Sturmian bounds for H₆⁵⁺ as a hexagon

Nuclei 1–6, each of charge 1, are fixed in order around a regular hexagon of side 2 about the origin of the xy plane, with 1 on the x axis. An electron in ℝ³, at distances r₁, …, r₆ from them, has H = −½Δ − 1/r₁ − … − 1/r₆ in atomic units. We enclose its ground energy E.

Bounds are rounded outwards (lower ones down, upper ones up). Gaps come from the printed bounds.

The point group D₆h makes all 6 sites equivalent. The table gives the distances Rᵢⱼ, the potential of the other charges Zⱼ, and ⟨H⟩ (rounded up) in each nucleus's own 1s orbital. Distances, overlaps and matrices are shown rounded, but used unrounded.
site | to 1 | to 2 | to 3 | to 4 | to 5 | to 6 | Σ Zⱼ/Rᵢⱼ | 1s energy
1 | 0 | 2 | 3.46 | 4 | 3.46 | 2 | 1.83 | −2.26
Site 1 gives E ≤ −2.26, and merging all 6 units of charge gives E ≥ −18.

In the inner product of −½Δ + k²/2, k/rᵢ = Σₙ Pᵢₙ/n, where Pᵢₙ projects on the n² Sturmians of shell n about site i (hydrogen orbitals, all with exponent k). So H ≥ −k²/2 exactly when K = Σ ZᵢPᵢₙ/n is at most k (Birman–Schwinger). Past shell N, replacing 1/n by 1/(N+1) raises K and gives a lower bound on E, while replacing it by 0 gives an upper bound. As Σₙ Pᵢₙ = 1, either leaves a finite matrix.

For N = 1, K ≤ 3 + ½Σ ZᵢPᵢ₁, and that sum's nonzero eigenvalues are those of Mᵢⱼ = S(Rᵢⱼ)Zⱼ, with the overlap S(R) = (1+kR)e^(−kR). For a positive v, the top one lies between the least and greatest (Mv)ᵢ/vᵢ (Collatz–Wielandt). At k = 3.55, S(2) = 0.0067 and the rest are under 0.0005. Each row sums to 1 + 2×0.0067 + …, which unrounded is at most 1.014. So K ≤ 3 + 1.014/2 ≤ 3.55, and E ≥ −6.30125.
For the upper bound, K ≥ Σ ZᵢPᵢ₁. At k = 1.47, S(2) = 0.208, S(3.46) = 0.037 and S(4) = 0.019. Each row sums to 1 + 2×0.208 + 2×0.037 + 0.019, which unrounded is at least 1.510. So K reaches 1.510 ≥ 1.47, and E ≤ −1.08045.

For N = 2, K ≤ 2 + Σ Zᵢ(2Pᵢ₁/3 + Pᵢ₂/6). The ground state is positive, hence symmetric, which leaves 3 functions: the 1s, the 2s and the 2p that points away from the centroid, each summed over equivalent sites and divided by the root of their number. With w = kR, overlaps along a bond are e^(−w) times −2w²/3 (1s, 2s), 1+w−2w²/3+w³/3 (2s, 2s), 2w(1+w)/3 (1s, facing 2p), w(1+w−w²)/3 (2s, facing 2p), 1+w−w³/3 (parallel 2pσ) and 1+w+w²/3 (2pπ). At k = 2.75, let G be the Gram matrix, and d be 2.75 − 2 divided by 2Zᵢ/3 or Zᵢ/6. Then G ≤ diag(d) proves K ≤ k.
G | 1s | 2s | 2p | d
1s | 1.055 | −0.175 | −0.107 | 1.125
2s | −0.175 | 1.383 | 0.217 | 4.5
2p | −0.107 | 0.217 | 1.241 | 4.5
diag(d) − G has the positive pivots 0.0701, 2.68 and 3.01, so E ≥ −3.78125.

More shells, with k tuned, give these bounds in interval arithmetic. Only functions invariant under D₆h are needed, as the ground state is positive.
N | functions | tail 6/(N+1) | lower | upper | gap/(−E) | time
1 | 1 | 3 | −6.16 | −1.11 | 190% | 20 ms
2 | 3 | 2 | −3.70 | −1.60 | 79% | 20 ms
3 | 7 | 3/2 | −2.95 | −2.09 | 32% | 10 ms
4 | 13 | 6/5 | −2.75 | −2.42 | 12% | 20 ms
6 | 34 | 6/7 | −2.673 | −2.618 | 2.1% | 20 ms
8 | 70 | 2/3 | −2.662 | −2.640 | 0.83% | 30 ms
12 | 203 | 6/13 | −2.6558 | −2.6489 | 0.26% | 0.2 s
16 | 444 | 6/17 | −2.6545 | −2.6515 | 0.11% | 0.4 s
20 | 825 | 2/7 | −2.6540 | −2.6524 | 0.060% | 1.6 s
From N = 12 to 20 the gap falls like N^−2.9. The upper bound passes site 1's −2.26 by N = 4. An uncertified Ritz calculation in 294 Gaussians gives −2.6533.

A cut only misprices the weight beyond it. Here, uncertified, are the N = 20 trial state's weights ⟨Pᵢₙ⟩ in percent, the Gaussians' ⟨1/rᵢ⟩ = −∂E/∂Zᵢ, and the same derivative of the N = 2 lower bound.
site | n=1 | 2 | 3 | 4 | 5 | n>5 | ⟨1/rᵢ⟩ | at N=2
1 | 11.7 | 18.1 | 23.6 | 22.0 | 13.5 | 11.1 | 0.527 | 1.12
So ⟨−½Δ⟩ ≈ −2.653 + 6×0.527 ≈ 0.51.

Multiplying every length by t, at N = 20, with the nuclear repulsion U ≥ 5.482/t:
t | E | gap/(−E) | E + U at least
0.25 | [−7.34432, −7.34361] | 0.0097% | 14.5
0.5 | [−4.55793, −4.55704] | 0.020% | 6.40
0.75 | [−3.3399, −3.3387] | 0.036% | 3.96
1 | [−2.6540, −2.6524] | 0.060% | 2.82
1.25 | [−2.2143, −2.2121] | 0.099% | 2.17
1.5 | [−1.9097, −1.9066] | 0.16% | 1.74
2 | [−1.5201, −1.5141] | 0.40% | 1.22
E rises with t (Lieb–Simon), so each row's lower bound holds out to the next, starting from −18 at t = 0. That keeps E + U above hydrogen's −0.5 for all t ≤ 2.